The scattering length of the tail ln(r)/r⁸ outside a hard core in the s wave, bounded by its Born series

In the continuum in three dimensions, H = −∇² + g v(r) (ħ = 1, mass ½), with v(r) = ln(r)/r⁸ outside a hard core at r = 1, where the wavefunction vanishes. At zero energy and ℓ = 0 the radial function R approaches 1 − a/r. How tightly do N Born terms confine a at g = −156 and g = 1200, and what changes with ℓ = 1?

Bounds are rounded outwards (lower ones down, upper ones up), as is the limit on the eigenvalues x, but coefficients in formulas go to the nearest. Percentages, except shares of μ, come from the printed numbers.

Expand r R = Σ(−g)ⁿfₙ from the free solution f₀ = r − 1. Later orders are bounded and solve −fₙ₊₁″ = v fₙ with fₙ₊₁(1) = 0. Then a = 1 + m₀g − m₁g² + m₂g³ − …, with mₙ = fₙ₊₁(∞).

v f₀ = ln(r)/r⁷ − ln(r)/r⁸
f₁ = 107/22050 − 11/(900r⁵) − ln(r)/(30r⁵) + 13/(1764r⁶) + ln(r)/(42r⁶)
m₀ = 107/22050 ≈ 0.004852608
m₁ ≈ 0.00002157432, m₂ ≈ 1.084444×10⁻⁷, m₃ ≈ 5.538725×10⁻¹⁰, m₄ ≈ 2.836389×10⁻¹², m₅ ≈ 1.453210×10⁻¹⁴, m₆ ≈ 7.446099×10⁻¹⁷

These are moments of a positive measure μ on the eigenvalues x of the Birman–Schwinger kernel K = √v (−∇²)⁻¹ √v, and a − 1 = ∫ g dμ/(1 + gx). Here Tr K = 13/1764 ≈ 0.0073696 and Tr K² = 62449/2278798704 ≈ 0.000027404, which exceeds each x², so 0 < x < 1/191. For g > −191, Jensen's inequality for dμ shows that 1 + (107g/22050)/(1 + 0.00444592g) is below a for repulsion and above it for attraction. For x dμ it gives a ≤ 1 + 107g/22050 − 0.0000215743g²/(1 + 0.00502655g). For (1 − 191x)dμ, whose mean is (m₁ − 191m₂)/(m₀ − 191m₁) ≈ 0.00117696, it gives a ≥ 1 + 0.000944160g/(1 + 0.00117696g) + 0.00390845g/(1 + g/191). With m₀m₂ − m₁² ≈ 6.0787×10⁻¹¹, m₀m₃ − m₁m₂ ≈ 3.4811×10⁻¹³ and m₁m₃ − m₂² ≈ 1.8923×10⁻¹⁶, the two-point Gauss rule sharpens the first formula to 1 + (107g/22050 + 6.21529×10⁻⁶ g²)/(1 + 0.00572674g + 3.11297×10⁻⁶ g²). Decimals are shown rounded, while these formulas, the Born sums and the bounds use unrounded ones. The tables use such rules for N moments, fixing nodes at the ends of the range as needed (Radau, Lobatto), and gaps are relative to a − 1 as found by direct integration.

At g = −156 the sector has no bound state, since 156 < 191:
N | Born sum | lower | upper | gap
1 | 0.2430 | −3.14 | 0.25 | 102%
2 | −0.2820 | −2.63 | −1.47 | 35%
3 | −0.6937 | −2.51 | −2.18 | 9.9%
4 | −1.022 | −2.45 | −2.3212 | 3.9%
5 | −1.284 | −2.349 | −2.32733 | 0.65%
6 | −1.493 | −2.3288 | −2.3276085 | 0.036%
7 | −1.661 | −2.327641 | −2.32761455 | 0.00079%
Direct integration (uncertified) gives −2.32761469, so the four-term sum misses by 39% and the Gauss rule by 0.19%.

At g = 1200 the series diverges, its radius being below m₀/m₁ ≈ 224.9:
N | Born sum | lower | upper | gap
1 | 6.823 | 1.79 | 6.83 | 413%
2 | −24.24 | 1.91 | 2.56 | 53%
3 | 163.1 | 2.11 | 2.41 | 25%
4 | −985.4 | 2.195 | 2.33 | 11%
5 | 6072 | 2.200 | 2.2251 | 2.1%
6 | −37320 | 2.21870 | 2.2240 | 0.43%
7 | 229500 | 2.21881 | 2.219393 | 0.048%
Direct integration (uncertified) gives 2.219309, so the upper bound has 82% of the slack at N = 4.

With ℓ = 1, R approaches r − a/r², r²R = Σ(−g)ⁿfₙ, f₀ = r³ − 1 and −fₙ₊₁″ + 2fₙ₊₁′/r = v fₙ with fₙ₊₁(1) = 0:
v f₀ = ln(r)/r⁵ − ln(r)/r⁸
f₁ = 11/486 − 1/(36r³) − ln(r)/(18r³) + 5/(972r⁶) + ln(r)/(54r⁶)
m₀ = 11/486 ≈ 0.02263374
v f₁ = 11 ln(r)/(486r⁸) − ln(r)/(36r¹¹) − ln²(r)/(18r¹¹) + 5 ln(r)/(972r¹⁴) + ln²(r)/(54r¹⁴)
f₂ = 5293/118098000 − 55/(472392r⁶) − 11 ln(r)/(26244r⁶) + 25/(314928r⁹) + ln(r)/(2187r⁹) + ln²(r)/(1944r⁹) − 17/(2187000r¹²) − 13 ln(r)/(218700r¹²) − ln²(r)/(9720r¹²)
m₁ = 5293/118098000 ≈ 0.00004481871
m₂ ≈ 1.335807×10⁻⁷, m₃ ≈ 4.195895×10⁻¹⁰
Now Tr K = 5/972 ≈ 0.0051440 and Tr K² = 1289/118098000 ≈ 0.000010915, so 0 < x < 1/302. For g > −302, 1 + 0.0106867g/(1 + 0.000492097g) + 0.0119471g/(1 + g/302) ≤ a ≤ 1 + 11g/486 − 0.0000448187g²/(1 + 0.00298047g). At g = −156 that is −4.661 ≤ a ≤ −4.569, around the integrated −4.6216, a gap of 1.6% instead of 9.9%. The Gauss rule 1 + (11g/486 + 0.0000334730g²)/(1 + 0.00345907g + 9.47717×10⁻⁷ g²) gives a ≤ −4.6185. Numerically, the largest x is 1/314.1 instead of 1/195.2, and its share of μ 57% instead of 85%.